Ground-state bootstrap of a ring of quartic oscillators with one diagonal

On the whole of ℝ⁴, with ħ = 1, H = ½(p_x² + p_y² + p_z² + p_w²) + V and
  V = 0.5(x² + y² + z² + w²) + 0.5(x⁴ + y⁴ + z⁴ + w⁴) + 3[(x² − w²)² + (x² − y²)² + (x² − z²)² + (y² − z²)² + (z² − w²)²] + x.
Bound the ground energy E₀ on both sides.

Bounds, including derived ones, are rounded outwards (lower ones down, upper ones up). Widths, growth factors and percentages come from the printed numbers, and keep two significant digits.

Expanded, V = 9.5x⁴ − 6x²y² − 6x²z² − 6x²w² + 6.5y⁴ − 6y²z² + 9.5z⁴ − 6z²w² + 6.5w⁴ + 0.5x² + 0.5y² + 0.5z² + 0.5w² + x. The ground state is invariant under w → −w, z → −z, y → −y and (y, w) → (w, y). The partial derivatives of V are
  V_x = 38x³ − 12xy² − 12xz² − 12xw² + x + 1
  V_y = −12x²y + 26y³ − 12yz² + y
  V_z = −12x²z − 12y²z + 38z³ − 12zw² + z
  V_w = −12x²w − 12z²w + 26w³ + w
Stationarity, ⟨[H, O]⟩ = 0, gives
  O = xp_x: ⟨p_x²⟩ = 38⟨x⁴⟩ − 12⟨x²y²⟩ − 12⟨x²z²⟩ − 12⟨x²w²⟩ + ⟨x²⟩ + ⟨x⟩
  O = yp_y: ⟨p_y²⟩ = −12⟨x²y²⟩ + 26⟨y⁴⟩ − 12⟨y²z²⟩ + ⟨y²⟩
  O = zp_z: ⟨p_z²⟩ = −12⟨x²z²⟩ − 12⟨y²z²⟩ + 38⟨z⁴⟩ − 12⟨z²w²⟩ + ⟨z²⟩
  O = p_x: 38⟨x³⟩ − 12⟨xy²⟩ − 12⟨xz²⟩ − 12⟨xw²⟩ + ⟨x⟩ + 1 = 0
So E₀ = ⟨ε⟩, with ε = 28.5x⁴ − 18x²y² − 18x²z² − 18x²w² + 19.5y⁴ − 18y²z² + 28.5z⁴ − 18z²w² + 19.5w⁴ + x² + y² + z² + w² + 1.5x.

Every state has ⟨O†O⟩ ≥ 0, and the ground state also has ⟨O†[H, O]⟩ ≥ 0, as O cannot lower its energy. For O = ∂_x + W, with a polynomial W, these are ⟨P⟩ ≥ 0 and ⟨N⟩ ≥ 0, where
  P = xV_x + W² − W_x, N = ½V_xx − 2WV_x + 0.5|∇W|², and likewise in the other variables.

From below:
  O = ∂_x + 0.1 + 1.3x − x² + 0.3y² + 0.3z² + 0.3w²: P₁ = 39x⁴ − 12.6x²y² − 12.6x²z² − 12.6x²w² + 0.09y⁴ + 0.18y²z² + 0.18y²w² + 0.09z⁴ + 0.18z²w² + 0.09w⁴ − 2.6x³ + 0.78xy² + 0.78xz² + 0.78xw² + 2.49x² + 0.06y² + 0.06z² + 0.06w² + 3.26x − 1.29
  O = ∂_y + 1.3y: P₂ = −12x²y² + 26y⁴ − 12y²z² + 2.69y² − 1.3
  O = ∂_z + 1.3z: P₃ = −12x²z² − 12y²z² + 38z⁴ − 12z²w² + 2.69z² − 1.3
  O = ∂_w + 1.3w: P₄ = −12x²w² − 12z²w² + 26w⁴ + 2.69w² − 1.3
  ε − 0.5P₁ − 0.5P₂ − 0.5P₃ − 0.5P₄ = 9x⁴ − 5.7x²y² − 5.7x²z² − 5.7x²w² + 6.455y⁴ − 6.09y²z² − 0.09y²w² + 9.455z⁴ − 6.09z²w² + 6.455w⁴ + 1.3x³ − 0.39xy² − 0.39xz² − 0.39xw² − 0.245x² − 0.375y² − 0.375z² − 0.375w² − 0.13x + 2.595
This equals 2.2 + vᵀGv, where the positive pivots of G's Gaussian elimination show that it is a sum of squares:
  v = (w², z², y², x², x, 1), G = [6.455, −3.045, −0.045, −2.85, −0.195, −0.1875; −3.045, 9.455, −3.045, −2.85, −0.195, −0.1875; −0.045, −3.045, 6.455, −2.85, −0.195, −0.1875; −2.85, −2.85, −2.85, 9, 0.65, −0.2; −0.195, −0.195, −0.195, 0.65, 0.155, −0.065; −0.1875, −0.1875, −0.1875, −0.2, −0.065, 0.395], pivots ≈ 6.5, 8.0, 5.3, 1.8, 0.11, 0.090
Hence E₀ ≥ 2.2.

From above:
  O = ∂_x + 9.8x: N₅ = −744.8x⁴ + 235.2x²y² + 235.2x²z² + 235.2x²w² + 37.4x² − 6y² − 6z² − 6w² − 19.6x + 48.52
  O = ∂_y + 8.2y: N₆ = 196.8x²y² − 426.4y⁴ + 196.8y²z² − 6x² + 22.6y² − 6z² + 34.12
  O = ∂_z + 9.9z: N₇ = 237.6x²z² + 237.6y²z² − 752.4z⁴ + 237.6z²w² − 6x² − 6y² + 37.2z² − 6w² + 49.505
  O = ∂_w + 8.2w: N₈ = 196.8x²w² + 196.8z²w² − 426.4w⁴ − 6x² − 6z² + 22.6w² + 34.12
  −ε − 0.06N₅ − 0.07N₆ − 0.06N₇ − 0.07N₈ + 0.1V_x = 16.188x⁴ − 9.888x²y² − 10.368x²z² − 9.888x²w² + 10.348y⁴ − 10.032y²z² + 16.644z⁴ − 10.032z²w² + 10.348w⁴ + 3.8x³ − 1.2xy² − 1.2xz² − 1.2xw² − 2.044x² − 1.862y² − 2.032z² − 1.862w² − 0.224x − 10.5583
This equals −16 + vᵀGv:
  v = (w², z², y², x², x, 1), G = [10.348, −5.016, 0, −4.944, −0.6, −0.931; −5.016, 16.644, −5.016, −5.184, −0.6, −1.016; 0, −5.016, 10.348, −4.944, −0.6, −0.931; −4.944, −5.184, −4.944, 16.188, 1.9, −1.2; −0.6, −0.6, −0.6, 1.9, 0.356, −0.112; −0.931, −1.016, −0.931, −1.2, −0.112, 5.4417], pivots ≈ 10, 14, 8.6, 3.0, 0.13, 0.38
Hence E₀ ≤ 16.

Give weight 1 to x, y, z and w and weight 2 to each momentum. Both conditions, for all O up to a total weight, and stationarity, for products of two such O, form a semidefinite program in the moments. Its least and greatest ⟨H⟩ bound E₀, and its duals are checked exactly. The width between the bounds is relative to the zero-point energy, E₀ − min V ≈ 5.05.

constraints | free moments | lower | upper | width | seconds
⟨V⟩ with position moments only | 14 | −0.1831 | none | — | 0.04
weight 2, without ⟨O†[H, O]⟩ ≥ 0 | 13 | 2.34 | none | — | 0.07
weight 2 (19 operators) | 18 | 2.34 | 15.16 | 2.5 | 0.09
weight 3 (55 operators) | 54 | 4.816 | 5.56 | 0.15 | 0.4
weight 4 (140 operators) | 120 | 4.8611 | 4.880 | 0.0037 | 3
weight 5 (316 operators) | 262 | 4.862345 | 4.86257 | 4.5×10⁻⁵ | 38

Trial states give E₀ ≤ 4.890 (Hartree product) and E₀ ≤ 4.862379 (15 oscillator states a variable). The bootstrap's upper bound passes the first at weight 4.

With constraints left out at weight 4, each bound's distance from the opposite end of the best interval, [4.862345, 4.862379], grows by the factor in brackets:

restriction | lower | upper
no product of two momenta | 4.8576 (×3.7) | 4.889 (×1.5)
⟨O†O⟩ only without momenta | 2.75 (×1700) | 6.44 (×89)
⟨O†O⟩ only to weight 3 | 4.823 (×31) | 5.10 (×13)
no O of weight 4 acts on x | 4.844 (×14) | 5.10 (×13)
no O of weight 4 acts on y or w | 4.835 (×21) | 5.22 (×20)

The same constraints bound other means. The further columns are uncertified.

mean of | certified at weight 4 | a loose optimum at weight 2, without ⟨O†[H, O]⟩ ≥ 0 | Hartree product state
x | [−0.1047, −0.1000] | −0.033 | −0.099
x² | [0.1651, 0.1676] | 0.37 | 0.16
y² | [0.1720, 0.1740] | 0.38 | 0.17
z² | [0.1585, 0.1610] | 0.38 | 0.16
x²y² | [0.0304, 0.0317] | 0.14 | 0.028
z²w² | [0.0291, 0.0304] | 0.14 | 0.027
y²w² | [0.0297, 0.0312] | 0.14 | 0.029
x⁴ | [0.0711, 0.0724] | 0.14 | 0.069
p_x² | [1.696, 1.712] | 0.67 | 1.71

The covariance of x² and y² is in [0.0012, 0.0034], so they are correlated. A Gaussian with variances 0.14, 0.16, 0.14 and 0.16, centred at (−0.08, 0, 0, 0), gives E₀ ≤ 5.066, above the best upper bound by 4.0% of the zero-point energy. The harmonic approximation min V + ½Σω, with min V ≈ −0.183 and ω ≈ 0.37, 0.37, 0.37, 3.03, gives 1.887, which is provably too low.